Which solvable potential comes closest to a Coulomb-plus-logarithmic potential for bottom–charm mesons?

In the continuum in three dimensions, H = −0.4∇² + V(r), in GeV and GeV⁻¹, for a reduced mass of 1.25, with V(r) = −0.1/r + 0.6 ln r. With n radial nodes, bound the levels (n = 0, ℓ = 3), (n = 1, ℓ = 2), (n = 0, ℓ = 4) and (n = 2, ℓ = 3) by pointwise comparison with solvable potentials. Errors, in brackets, are relative to the kinetic energy.

Bounds are rounded outwards (lower ones down, upper ones up). Errors and the gap come from the printed numbers.

Let U be V plus the centrifugal term. If U − W ≥ c everywhere, min–max puts each level above c plus W's level, and U − W ≤ c puts it below. Each c is proved in interval arithmetic, for rounded parameters. Only some of the forms tried are listed. On each side the last is the best, leaving aside any that barely improves on a simpler one. Errors are measured from the middle of the node count's interval.

For n = 0, ℓ = 3, U = −0.1/r + 0.6 ln r + 4.8/r², and a validated node count gives 1.22715 < E < 1.22716, with a kinetic energy near 0.311.
- The Coulomb form, W = 0.4[s(s − 1)/r² − b/r], has the level 0.4[−b²/(2n + 2s)²]. With s = 4 and b = 7.09: W = 4.8/r² − 2.836/r and U − W ≥ 1.5103, tightest at r ≈ 4.6. Adding 0.4[−(7.09/8)²] ≈ −0.3142 gives E ≥ 1.196 (10%).
- The Pöschl–Teller form, W = 0.4[α²s(s − 1)/sinh²(αr) − α²b(b + 1) sech²(αr)], has the level 0.4[−α²(b − s − 2n)²] if b > s + 2n. With α = 0.17, s = 3.4 and b = 7.88: W = 0.0943296/sinh²(0.17r) − 0.808904064 sech²(0.17r) and U − W ≥ 1.45619, tightest at r ≈ 3.2 and 5.8. Adding 0.4[−(0.17·4.48)²] ≈ −0.23201 gives E ≥ 1.2241 (0.98%).
- From below, the search found no gain from moving s away from 4 in the Coulomb form.
- The oscillator form, W = 0.4[s(s − 1)/r² + b²r²], has the level 0.4[b(4n + 2s + 1)]. With s = 4 and b = 0.172: W = 4.8/r² + 0.0118336r² and U − W ≤ 0.6502, tightest at r ≈ 5.1. Adding 0.4[0.172·9] ≈ 0.6192 gives E ≤ 1.270 (14%).
- The trigonometric Rosen–Morse form, W = 0.4[s(s − 1)α²/sin²(αr) − bα cot(αr)], has the level 0.4[−b²/(2n + 2s)² + α²(n + s)²] inside a wall at π/α. With α = 0.15, s = 4.82 and b = 8.33: W = 0.1657116/sin²(0.15r) − 0.4998 cot(0.15r) and U − W ≤ 1.31834, tightest at r ≈ 3.3 and 6.3. Adding 0.4[0.723² − (8.33/9.64)²] ≈ −0.08958 gives E ≤ 1.2288 (0.53%).
- From above, the search found no gain from moving s away from 4 in the oscillator form.
The gap is 1.5%. This is how far the two best curves lie from U:
r | 2.5 | 3.5 | 4.9 | 6.4 | 8.2
probability inside r | 2% | 14% | 51% | 85% | 98%
Pöschl–Teller, below | 0.00843 | 0.00031 | 0.00100 | 0.00084 | 0.01583
trigonometric Rosen–Morse, above | 0.00605 | 0.00017 | 0.00090 | 0.00002 | 0.00598

For n = 1, ℓ = 2, U = −0.1/r + 0.6 ln r + 2.4/r², and a validated node count gives 1.28931 < E < 1.28932, with a kinetic energy near 0.311.
- Coulomb, with s = 3 and b = 7.04: W = 2.4/r² − 2.816/r and U − W ≥ 1.5059, tightest at r ≈ 4.5. Adding 0.4[−(7.04/8)²] ≈ −0.3098 gives E ≥ 1.196 (30%).
- Pöschl–Teller, with α = 0.17, s = 2.41 and b = 8.54: W = 0.039282036/sinh²(0.17r) − 0.941811696 sech²(0.17r) and U − W ≥ 1.47653, tightest at r ≈ 2.2 and 7.2. Adding 0.4[−(0.17·4.13)²] ≈ −0.19718 gives E ≥ 1.2793 (3.2%).
- Oscillator, with s = 3 and b = 0.142: W = 2.4/r² + 0.0080656r² and U − W ≤ 0.7686, tightest at r ≈ 6.2. Adding 0.4[0.142·11] ≈ 0.6248 gives E ≤ 1.394 (34%).
- Trigonometric Rosen–Morse, with α = 0.16, s = 3.8 and b = 7.4: W = 0.1089536/sin²(0.16r) − 0.4736 cot(0.16r) and U − W ≤ 1.29714, tightest at r ≈ 2.3 and 7.3. Adding 0.4[0.768² − (7.4/9.6)²] ≈ −0.00174 gives E ≤ 1.2954 (2.0%).

For n = 0, ℓ = 4, U = −0.1/r + 0.6 ln r + 8/r², and a validated node count gives 1.35928 < E < 1.35929, with a kinetic energy near 0.309.
- Coulomb, with s = 5 and b = 8.76: W = 8/r² − 3.504/r and U − W ≥ 1.6414, tightest at r ≈ 5.7. Adding 0.4[−(8.76/10)²] ≈ −0.3070 gives E ≥ 1.334 (8.2%).
- Pöschl–Teller, with α = 0.14, s = 4.33 and b = 9.64: W = 0.113044176/sinh²(0.14r) − 0.804145664 sech²(0.14r) and U − W ≥ 1.57833, tightest at r ≈ 3.9 and 7.1. Adding 0.4[−(0.14·5.31)²] ≈ −0.22106 gives E ≥ 1.3572 (0.67%).
- Oscillator, with s = 5 and b = 0.139: W = 8/r² + 0.0077284r² and U − W ≤ 0.7818, tightest at r ≈ 6.3. Adding 0.4[0.139·11] ≈ 0.6116 gives E ≤ 1.394 (11%).
- Trigonometric Rosen–Morse, with α = 0.13, s = 5.87 and b = 9.57: W = 0.193247444/sin²(0.13r) − 0.49764 cot(0.13r) and U − W ≤ 1.39336, tightest at r ≈ 7.0. Adding 0.4[0.7631² − (9.57/11.74)²] ≈ −0.03287 gives E ≤ 1.3605 (0.39%).

For n = 2, ℓ = 3, U = −0.1/r + 0.6 ln r + 4.8/r², and a validated node count gives 1.55033 < E < 1.55034, with a kinetic energy near 0.307.
- Coulomb, with s = 4 and b = 10.5: W = 4.8/r² − 4.2/r and U − W ≥ 1.753, tightest at r ≈ 6.8. Adding 0.4[−(10.5/12)²] ≈ −0.3063 gives E ≥ 1.446 (34%).
- Pöschl–Teller, with α = 0.12, s = 3.27 and b = 12.5: W = 0.042755904/sinh²(0.12r) − 0.972 sech²(0.12r) and U − W ≥ 1.6965, tightest at r ≈ 11. Adding 0.4[−(0.12·5.23)²] ≈ −0.1576 gives E ≥ 1.538 (4.0%).
- Oscillator, with s = 4 and b = 0.0889: W = 4.8/r² + 0.003161284r² and U − W ≤ 1.0557, tightest at r ≈ 9.8. Adding 0.4[0.0889·17] ≈ 0.6045 gives E ≤ 1.661 (36%).
- Trigonometric Rosen–Morse, with α = 0.11, s = 5.15 and b = 10.5: W = 0.1034429/sin²(0.11r) − 0.462 cot(0.11r) and U − W ≤ 1.52547, tightest at r ≈ 11. Adding 0.4[0.7865² − (10.5/14.3)²] ≈ 0.03177 gives E ≤ 1.5573 (2.3%).

By these comparisons, the step from (n = 0, ℓ = 3) up to (n = 1, ℓ = 2) is between 0.050 and 0.072, which proves their order.